Two bosons and an impurity in a one-dimensional trap

Two identical bosons A of mass 1 and an atom B of mass 6 move on a continuous line, each in a harmonic trap with ħ = ω = 1. Pairs repel by gδ(x − x′), with g(AA) = 5 and g(AB) = 5. E is the lowest level of odd parity of the internal motion, without the centre of mass's ½.

Bounds are rounded outwards (lower ones down, upper ones up). Gaps come from the printed numbers.

In mass-scaled coordinates this is a plane oscillator, where a pair of reduced mass μ makes a δ line of strength γ = g√μ: 5√(1/2) = 3.5355 for AA and 5√(6/7) = 4.6291 for AB. Each ordering fills a wedge of angle φ, with cos²φ = (1/2) × (6/7)/1² = 3/7 (49.107°) for AAB and cos²φ = (6/7) × (6/7)/6² = 1/49 (81.787°) for ABA. Free levels are 2, 4, 4, 6, 6, 6, 8, 8, …, and hard cores on all three pairs give 1 + 180°/49.107° in AAB, so 2 ≤ E ≤ 4.666.

In the free state with (1, 0) quanta along and across AA, √π V = 3.5355 + 2 × 4.6291 × 3/7 ≈ 7.503, so first order estimates 2 + 7.503/√π = 6.233, beyond even the hard-core value.

Weinstein weakens each line by letting it act on only n Hermite modes. With G their free resolvent, each negative eigenvalue of 1/γ + G(ε) is a level lifted above ε. Take ε = 3.47 and the mode x exp(−x²/2), which leaves 1.97 for the motion across. On one line G = Γ(−0.735)/2Γ(−0.235) = 0.45193. Between lines whose directions differ by θ, √π G = Σⱼ C(2j, j) 4⁻ʲ cos²ʲ⁻¹θ (cos²θ − 2j sin²θ)/(2j + 2 − ε):
AA and AB, θ = 49.107°: √(3/7) × [−1/1.47 − (5/14)/0.53 − (117/392)/2.53 − (135/784)/4.53 − 0.0892/6.53 + …], so the whole series gives G = −0.56592
AB and the other AB, θ = 180° − 81.787°: −√(1/49) × [−1/1.47 − (95/98)/0.53 − (573/19208)/2.53 − 0.000762/4.53 − 1.82×10⁻⁵/6.53 + …], so G = 0.20321.
On AA and the normalized sum of the AB modes (whose coupling to AA gains √2), 1/γ + G = [[0.28284 + 0.45193, −0.80033], [−0.80033, 0.21602 + 0.45193 + 0.20321]], with eigenvalues −0.00027 and 1.61. Of one free level under 3.47, none can stay, so E ≥ 3.47. At 3.52, [[0.805, −0.827], [−0.827, 0.955]] lifts zero of one, too few.

Rayleigh–Ritz with polynomials in each wedge's polar coordinates gives upper bounds. Gaps are relative to the shift from 2, about 1.81.
n | trial functions | lower | upper | gap | time
1 | 4 | 3.47 | 4.66 | 66% | 80 ms
2 | 12 | 3.802 | 3.859 | 3.1% | 90 ms
4 | 40 | 3.81407 | 3.81490 | 0.046% | 0.10 s
8 | 84 | 3.814802 | 3.814890 | 0.0049% | 0.12 s
16 | 180 | 3.814877 | 3.814890 | 0.00072% | 0.22 s
32 | 288 | 3.8148873 | 3.8148891 | 9.9×10⁻⁵% | 0.77 s
So 3.8148873 ≤ E ≤ 3.8148891. Eight modes give 2.645 without AA (whose trial ⟨V⟩ is 0.418) and 2.726 without AB (whose trial ⟨V⟩ is 0.247).

The same methods enclose the other low levels of this symmetry.
level | free | bounds (lower at n = 8) | all cores hard
second | 4 | [5.118098, 5.118100] | 1 + 360°/81.787° ≈ 5.402 in ABA
third | 4 | [5.70686, 5.70729] | 3 + 180°/49.107° ≈ 6.665 in AAB
fourth | 6 | [7.061698, 7.061705] | 3 + 360°/81.787° ≈ 7.402 in ABA
fifth | 6 | [7.296049, 7.296050] | 1 + 360°/49.107° ≈ 8.331 in AAB
sixth | 6 | [7.6189, 7.6203] | 5 + 180°/49.107° ≈ 8.665 in AAB

Scaling all couplings:
g(AA), g(AB) | lower at n = 16 | upper
0.5, 0.5 | 2.3809787 | 2.3809794
2.5, 2.5 | 3.307977 | 3.307988
10, 10 | 4.1968577 | 4.1968645
50, 50 | 4.5678440 | 4.5678453